Barta's bound for the Heisenberg model on a 19-site fragment of the honeycomb lattice

For 19 spins 1/2, H = Σ Sᵢ·Sⱼ over 21 bonds: 1–3, 2–5, 3–6, 4–5, 4–7, 5–8, 6–7, 6–9, 7–10, 8–11, 9–12, 10–11, 10–13, 11–14, 12–13, 12–15, 13–16, 14–17, 15–18, 16–17, 17–19. Bound the lowest energy E with total Sᶻ = 3/2, and the step from E to the lowest energy with Sᶻ = 5/2.

Bounds are rounded outwards (lower ones down, upper ones up) unless marked “about”. Errors and the step's range come from the printed bounds.

Rotating the sublattice {3,5,7,9,11,13,15,17} by π about z (Marshall) makes every exchange element −1/2, so E ≥ min Hψ/ψ for any ψ > 0 on the 75,582 configurations with 8 spins down. By Lieb–Mattis the ground state has spin (11 − 8)/2 = 3/2, so E is its energy. If a counts antiparallel bonds, ψ = 1 has Hψ/ψ = 5.25 − a. As a is at most 21 and averages 21×2×8×11/(19×18) = 616/57, −15.75 ≤ E ≤ −5.557.

Take ψ = tᵃ with t = 1.35. Exchanging an antiparallel bond's spins adds −½t^(the change in a) to the diagonal energy. The worst configuration at each a:
a | configurations | down spins of the worst | Hψ/ψ
21 | 1 | {3,5,7,9,11,13,15,17} | −5.25 − ½(2t⁻¹ + 2t⁻² + 12t⁻³ + 5t⁻⁴) ≥ −9.731
20 | 2 | {1,5,7,9,11,13,15,17} | −4.75 − ½(t + 2t⁻¹ + 3t⁻² + 10t⁻³ + 4t⁻⁴) ≥ −9.624
19 | 5 | {1,5,6,7,11,13,15,17} | −4.25 − ½(t + 5t⁻¹ + 4t⁻² + 7t⁻³ + 2t⁻⁴) ≥ −9.598
18 | 53 | {3,4,5,9,11,13,15,17} | −3.75 − ½(t³ + 1 + 5t⁻¹ + 3t⁻² + 7t⁻³ + t⁻⁴) ≥ −9.729
17 | 245 | {3,5,7,9,10,11,15,17} | −3.25 − ½(t⁴ + 8t⁻¹ + 3t⁻² + 5t⁻³) ≥ −9.713
16 | 802 | {1,5,7,9,10,11,15,17} | −2.75 − ½(t⁴ + t + 1 + 8t⁻¹ + 2t⁻² + 3t⁻³) ≥ −9.708
15 | 2220 | {3,4,5,9,11,15,16,17} | −2.25 − ½(2t³ + 3 + 8t⁻¹ + 2t⁻³) ≥ −9.580
14 | 4897 | {1,2,7,9,10,11,15,17} | −1.75 − ½(t⁴ + t² + 3t + 1 + 6t⁻¹ + t⁻² + t⁻³) ≥ −9.547
13 | 8515 | {1,5,6,7,8,15,16,17} | −1.25 − ½(2t³ + t² + 3t + 2 + 5t⁻¹) ≥ −9.499
12 | 11,853 | {3,4,5,12,13,14,15,17} | −0.75 − ½(3t³ + t² + 3t + 2 + 3t⁻¹) ≥ −9.488
11 | 13,328 | {1,4,5,9,12,13,14,17} | −0.25 − ½(4t³ + t² + 2t + 2 + 2t⁻¹) ≥ −9.173
10 | 12,575 | {1,4,5,9,12,14,15,17} | 0.25 − ½(t⁴ + 3t³ + 4t + 2) ≥ −8.802
9 | 9936 | {2,3,6,7,10,11,14,15} | 0.75 − ½(t⁴ + 4t³ + t² + 2t + t⁻¹) ≥ −8.464
8 | 6261 | {1,2,9…14} | 1.25 − ½(t⁴ + 5t³ + t² + t) ≥ −8.148
7 | 3241 | {1,4,7,10,11,14,15,18} | 1.75 − ½(2t⁴ + 4t³ + t) ≥ −7.168
6 | 1195 | {1,2,4,5,7,10,13,16} | 2.25 − ½(3t⁴ + 2t³ + t) ≥ −5.868
5 | 393 | {1,3,4,6,7,10,13,16} | 2.75 − ½(2t⁴ + 3t³) ≥ −4.263
4 | 48 | {2,4,5,7,8,10,11,19} | 3.25 − ½(2t⁴ + t³ + t²) ≥ −2.213
3 | 12 | {2,4,5,7,8,10,11,14} | 3.75 − ½(2t⁴ + t³) ≥ −0.802
So E ≥ −9.731. Raising t worsens the row a = 16, and lowering it a = 21. Numerically, those values of a hold 14% and 9.1% of the true state's weight.

For comparison, H is the sum of the stars of 2 and 3 bonds around {3,5,7,9,11,13,15,17}, with the minima −(2 + 2)/4 and −(3 + 2)/4, so E ≥ −3×1 − 5×1.25 = −9.25.

The eigenvector certifies −8.51868 ≤ E ≤ −8.51867. Barta's and Rayleigh's bounds, each optimized, with parameters counted after symmetry and errors relative to that upper end:
  tᵃ (1 parameter, 0.2 s): −9.713 (14%) and −7.832 (8.1%)
  a factor per bond and site (21 parameters, 0.7 s): −9.101 (6.8%) and −8.167 (4.1%)
  + pairs at distance 2 (38 parameters, 1 s): −8.990 (5.5%) and −8.351 (2.0%)
  + all pairs (90 parameters, 8 s): −8.822 (3.6%) and −8.441 (0.91%)
Rayleigh's best t is about 1.621, and at its unrounded value Barta's bound is about −15.0.

With 7 spins down, such functions give [−8.098, −7.708]. So by them alone the step lies between −8.098 + 8.441 = 0.343 and −7.708 + 8.822 = 1.114. That sector's eigenvector certifies [−7.76222, −7.76221], and the two eigenvectors narrow the difference to [0.75645, 0.75647].